Replacing the long-range repulsion in an acyclic C₁₂H₁₄ non-Kekulé diradical by a short-range lower bound

The molecule is C₁₂H₁₄, with the SMILES [CH2]C(=C)C=CC=CC(=C)C([CH2])=C. Its 12 carbons, numbered in that order, have one π orbital each, and the 11 bonds are 1–2–3, 4–5–6–7–8–9, 10–11, 2–4, 8–10 and 10–12. The Hamiltonian is H = −t Σ hᵢⱼ + U Σ nᵢ↑nᵢ↓ + Σ Vᵢⱼ(nᵢ − 1)(nⱼ − 1), where hᵢⱼ = Σσ (c†ᵢσ cⱼσ + h.c.) hops along a bond. Here t = 2.4 eV and U = 8 eV. The geometry is idealized as flat, with bonds of 1.4 Å and 120° angles; 1–2–4–5, 2–4–5–6, 4–5–6–7, 5–6–7–8, 6–7–8–10 and 7–8–10–11 are trans. The last sum has each pair of atoms once. At r Å apart, Vᵢⱼ is the screened form U/(2√(1 + 0.6117r²)) rounded to 0.01 eV, which at the shortest distances gives 2.70 eV at 1.40 Å, 1.87 eV at 2.42 Å and 1.66 eV at 2.80 Å.

E₀ is the lowest energy of this finite Pariser–Parr–Pople model with 12 π electrons. How much of the repulsion can a short-range model keep, while staying below it as an operator?

Bounds are rounded outwards (lower ones down, upper ones up), and the uniform repulsion W is rounded down. Errors come from the printed numbers.

Up to one-body terms the repulsion is ½Σᵢⱼ Vᵢⱼnᵢnⱼ, with Vᵢᵢ = U. Some of its rows are:
atom 1: 8.00, 2.70, 1.87, 1.87, 1.31, 1.02, 0.82, 0.69, 0.68, 0.59, 0.52, 0.58
atom 2: 2.70, 8.00, 2.70, 2.70, 1.87, 1.31, 1.02, 0.82, 0.78, 0.69, 0.59, 0.68
atom 3: 1.87, 2.70, 8.00, 1.87, 1.66, 1.16, 0.98, 0.78, 0.72, 0.68, 0.58, 0.69
atom 4: 1.87, 2.70, 1.87, 8.00, 2.70, 1.87, 1.31, 1.02, 0.98, 0.82, 0.69, 0.78
atom 5: 1.31, 1.87, 1.66, 2.70, 8.00, 2.70, 1.87, 1.31, 1.16, 1.02, 0.82, 0.98
atom 6: 1.02, 1.31, 1.16, 1.87, 2.70, 8.00, 2.70, 1.87, 1.66, 1.31, 1.02, 1.16

Put xᵢ = nᵢ − 1, so that Σxᵢ = 0; all eigenvalues below are on such neutral vectors. If V − W is positive semidefinite on them, dropping ½x·(V − W)x can only lower the energy. This is Onsager's argument, and it leaves the repulsion W and a one-body potential. The simpler model's ground state, tried in the full H, also gives an upper bound. A uniform on-site W can be as large as V's least eigenvalue, 4.653 eV, whose charge pattern is (0.002, 0.02, −0.02, −0.03, 0.08, −0.21, 0.37, −0.62, 0.25, 0.54, −0.19, −0.20). With W = 4.65 eV, the dropped term's mean in H's numerical ground state is spread over V's eigenvectors as follows.

eigenvalue v | ⟨x²⟩ along it | ½(v − 4.65)⟨x²⟩
4.653 | 0.5406 | 0.001
4.749 | 0.5290 | 0.026
4.931 | 0.4869 | 0.068
5.142 | 0.4389 | 0.108
5.523 | 0.4076 | 0.178
5.892 | 0.2207 | 0.137
6.129 | 0.2187 | 0.162
6.388 | 0.2264 | 0.197
7.030 | 0.1233 | 0.147
8.712 | 0.0729 | 0.148
12.962 | 0.0322 | 0.134

A small semidefinite program then chooses, for each of three ranges, a W that is positive semidefinite on neutral vectors and makes that mean nearly least, and V − W ⪰ 0 is checked exactly after rounding. The longest-ranged W is not shown. The table has each entry where some W isn't 0.

atom or pair | V | W on-site | W up to one bond
1 | 8.00 | 5.99 | 5.80
2 | 8.00 | 4.19 | 5.72
3 | 8.00 | 5.74 | 6.05
4 | 8.00 | 5.11 | 5.47
5 | 8.00 | 4.50 | 5.29
6 | 8.00 | 4.77 | 5.33
7 | 8.00 | 4.72 | 5.20
8 | 8.00 | 4.38 | 5.54
9 | 8.00 | 5.23 | 5.99
10 | 8.00 | 3.92 | 5.10
11 | 8.00 | 5.97 | 5.76
12 | 8.00 | 5.97 | 5.78
1–2 | 2.70 | 0 | 0.64
2–3 | 2.70 | 0 | 0.64
2–4 | 2.70 | 0 | 0.54
4–5 | 2.70 | 0 | 0.38
5–6 | 2.70 | 0 | 0.38
6–7 | 2.70 | 0 | 0.26
7–8 | 2.70 | 0 | 0.39
8–9 | 2.70 | 0 | 0.60
8–10 | 2.70 | 0 | 0.37
10–11 | 2.70 | 0 | 0.31
10–12 | 2.70 | 0 | 0.28

Each interacting model's energy is certified by Barta's inequality in Lieb's cone of spin-reflection-positive states, in about 6.8 s. The best determinant found, with Sᶻ = 1, gives −18.504 eV, which is 1.759 eV above the last row's upper bound. Errors are measured from that bound, as shares of this correlation energy.

W | largest eigenvalue of V − W | dropped term's mean in H's state | Σ⟨nᵢ↑nᵢ↓⟩ in the simpler model | E₀ ≥ | E₀ ≤ | lower bound's error
none (Hartree) | 12.96 | 8.971 | degenerate | −32.252 | – | 682%
uniform on-site | 8.31 | 1.306 | 1.82 | −21.676 | −20.143 | 80%
on-site | 8.02 | 0.933 | 1.75 | −21.264 | −20.186 | 57%
up to one bond | 6.49 | 0.467 | 1.71 | −20.754 | −20.237 | 28%
up to two bonds | 4.07 | 0.265 | 1.68 | −20.537 | −20.254 | 16%
all of V | 0.00 | 0.000 | 1.65 | −20.264 | −20.263 | –

Cutting V off in the fluctuations x, while keeping the one-body potential, isn't safe. Taking U alone or U and the bonds' Vᵢⱼ as W leaves least eigenvalues of −3.35 and −3.74 eV in V − W, and gives energies of about −16.570 and −20.040 eV, both above E₀.